A particle in a convex pentagon

The vertices are A(0, 0), B(8, 4), C(8, 5), D(7, 6) and E(0, 4). Bound the lowest eigenvalue λ of the continuum −∇² with hard walls.

Bounds are rounded outwards (lower ones down, upper ones up), and mean energies are rounded up. Gaps and errors come from the printed bounds.

Each side has a linear function d that vanishes on it, and a point's distance from it is d/|∇d|.

side | function | length | value at (2, 3) | length/distance
AB | d₁ = 2y − x | 4√5 | 4 | 5
BC | d₂ = 8 − x | 1 | 6 | 1/6
CD | d₃ = 13 − x − y | √2 | 8 | 1/4
DE | d₄ = 2x + 28 − 7y | √53 | 11 | 53/11
EA | d₅ = x | 4 | 2 | 2

The area is S = 24.5, the perimeter P = 22.639, and the last column adds up to Q = 12.235. As 7d₁ + 2d₄ + 3d₅ = 56, the inradius is R ≤ 56/(7√5 + 2√53 + 3) ≤ 1.687. With j = 2.4048255… the first zero of J₀, the classical inequalities for convex regions give:

name | inequality | bound
Hersch | λ ≥ (π/2R)² | 0.8669
Makai | λ ≥ (πP/4S)² | 0.5266
Faber–Krahn | λ ≥ πj²/S | 0.7415
Pólya–Szegő | λ ≤ j²Q/2S | 1.445
Pólya | λ ≤ (πP/2S)² | 2.107

Next, |∇ψ|² = (6/35)(∂xψ − 2∂yψ)² + (1/40)(∂xψ + 3∂yψ)² + (5/56)(3∂xψ + ∂yψ)². The longest chords in these directions are (8/5)×(1, −2) (between E and (8/5, 4/5)), (28/19)×(1, 3) (between A and (28/19, 84/19)) and (8/3)×(3, 1) (between C and (0, 7/3)). On a chord t×v, the squared derivative along v costs at least π²/t², so λ ≥ π²(15/224 + 361/31360 + 45/3584) ≥ 0.8984.

Barta's bound is the infimum of −∇²φ/φ for a positive φ. With φ = d₁ d₃^0.4 d₄^0.8 d₅^0.7 that ratio is

0.48/d₃² + 8.48/d₄² + 0.21/d₅² + 0.8/(d₁d₃) + 25.6/(d₁d₄) + 1.4/(d₁d₅) − 3.2/(d₃d₄) + 0.56/(d₃d₅) − 2.24/(d₄d₅).

Exact Bernstein coefficients on 21 triangles show it to be at least 0.805. At (2.1, 3.1), where d = (4.1, 5.9, 7.8, 10.5, 2.1), it is 0.8082. This bound is below Hersch's.

Crouzeix–Raviart elements prove λ₂ ≥ 1.78, so Temple's bound is mean − variance/(1.78 − mean). The trial states are d₁d₂d₃d₄d₅ times a polynomial. The mean energy and variance below belong to the polynomial that is best for Temple, and Rayleigh's upper bound has its own.

degree | terms | mean | variance | Temple | Rayleigh | gap/Rayleigh | time
0 | 1 | 1.331 | 0.659 | no bound | 1.331 | – | 5 ms
1 | 3 | 1.242 | 0.120 | 1.018 | 1.241 | 18% | 5 ms
2 | 6 | 1.2503 | 0.0342 | 1.185 | 1.233 | 3.9% | 7 ms
4 | 15 | 1.23616 | 0.0083 | 1.2208 | 1.2298 | 0.73% | 10 ms
6 | 28 | 1.2411 | 0.00895 | 1.2244 | 1.2296 | 0.42% | 20 ms
8 | 45 | 1.2413 | 0.0081 | 1.2262 | 1.229472 | 0.27% | 30 ms

Lehmann–Goerisch with 671 quintic finite-element functions gives 1.229433 ≤ λ ≤ 1.229434. Measured from the latter, Temple's error at degree 8 is about 85 times Rayleigh's. At C, with 135.0°, ψ grows as r^1.33, but these polynomials as r².